Delsarte–Yudin bounds for 16 particles on a circle with the attractive–repulsive power law r⁴ − 2r³

N = 16 classical particles lie on the unit circle in ℝ², and r is the chord between two. The energy E sums r⁴ − 2r³ over all 120 pairs, and E₀ is its minimum. Particles may coincide.

Bounds, including those on the energy's second difference in N, are rounded outwards (lower ones down, upper ones up). Gaps and the slack on the trial come from the printed bounds.

Write r⁴ − 2r³ as f(t), with t = x·y = 1 − r²/2. For a pair at the angle θ put P_k(t) = cos kθ. By the addition theorem, each structure factor S_k = 1 + (1/8) Σ_pairs P_k(t) is a sum of squares. For h = Σ c_k P_k,
E = 128 c₀ − 8 h(1) + Σ_pairs (f − h) + 8 Σ_(k≥1) c_k S_k,
so E₀ ≥ 128 c₀ − 8 h(1) if h ≤ f and c₁, c₂, … ≥ 0. Numerically f = −0.791 + 0.149 P₁ + 0.836 P₂ − 0.129 P₃ − 0.0353 P₄ − 0.0136 P₅ − 0.00633 P₆ + … The negative P₃ term rules out h = f.

Linear programs find h, and interval arithmetic proves h ≤ f. The dual optimum (uncertified) gives a particle w partners at each contact point t, and its first negative S_k shows the least degree worth trying next.
degree | t (w) with w ≥ 0.01 | f(t) | lower bound | next S_k ≤ −0.002 (k ≤ 30) | seconds
1 | −0.067 (15) | −1.681 | −201.7 | S₂ = −14 | 0.1
2 | −0.5 (10.7), 1 (4.3) | −1.392, 0 | −118.811 | – | 0.07

The best of 300 descents puts the particles on 3 sites, to within r = 0.02: 1 site holding 6 and 2 sites holding 5. Pairs of sites lie at t = −0.559 (×1), −0.469 (×2). Its S_k start 0.11, 0.010, 16, 0.32, 0.011, 16. Its verified energy gives −118.811 ≤ E₀ ≤ −118.585. Random positions average −94.87, so the correlation energy (the amount that the upper bound saves) is 23.72. Relative to the correlation energy, the gap is 350% at degree 1 and 0.95% at 2.

A short certificate is exactly
h = −0.9284 + 0.083 P₁ + 0.845 P₂,
with h ≤ f proved on 18 subintervals. It has h(1) = −0.0004 against f(1) = 0, so E₀ ≥ −118.832. Its slack on the trial is 0.247. From unrounded values, the S_k supply 57.2% of that, including S₁ (28.7%) and S₂ (28.5%). The table shares out the rest, assigning the trial's pairs to the nearest local minimum of f − h.
t | P₁, P₂ | f | h | pairs | share of slack
−0.499 | −0.499, −0.502 | −1.3939 | −1.3940 | 85 | 37.1%
1 | 1, 1 | 0 | −0.0004 | 35 | 5.7%

The same h gives E₀ ≥ −0.4642N² + 0.0002N for every N.
N | lower | trial's sites × occupancy | upper
14 | −90.981 | 2×5 + 1×4 | −90.757
15 | −104.4420 | 3×5 | −104.4228
16 | −118.832 | 1×6 + 2×5 | −118.585
17 | −134.151 | 2×6 + 1×5 | −133.917
18 | −150.3972 | 3×6 | −150.3689
With the best bounds for 16, this puts E₀(17) − 2E₀(16) + E₀(15) between −1.43 and −0.71.

Must particles come close? If all pairs have r ≥ r₀, h ≤ f is only needed there, and degree 30 gives E ≥ −118.775 for r₀ = 0.02, E ≥ −118.594 for r₀ = 0.05 and E ≥ −116.31 for r₀ = 0.1. The last exceeds the upper bound, so every ground state has a pair with r < 0.1.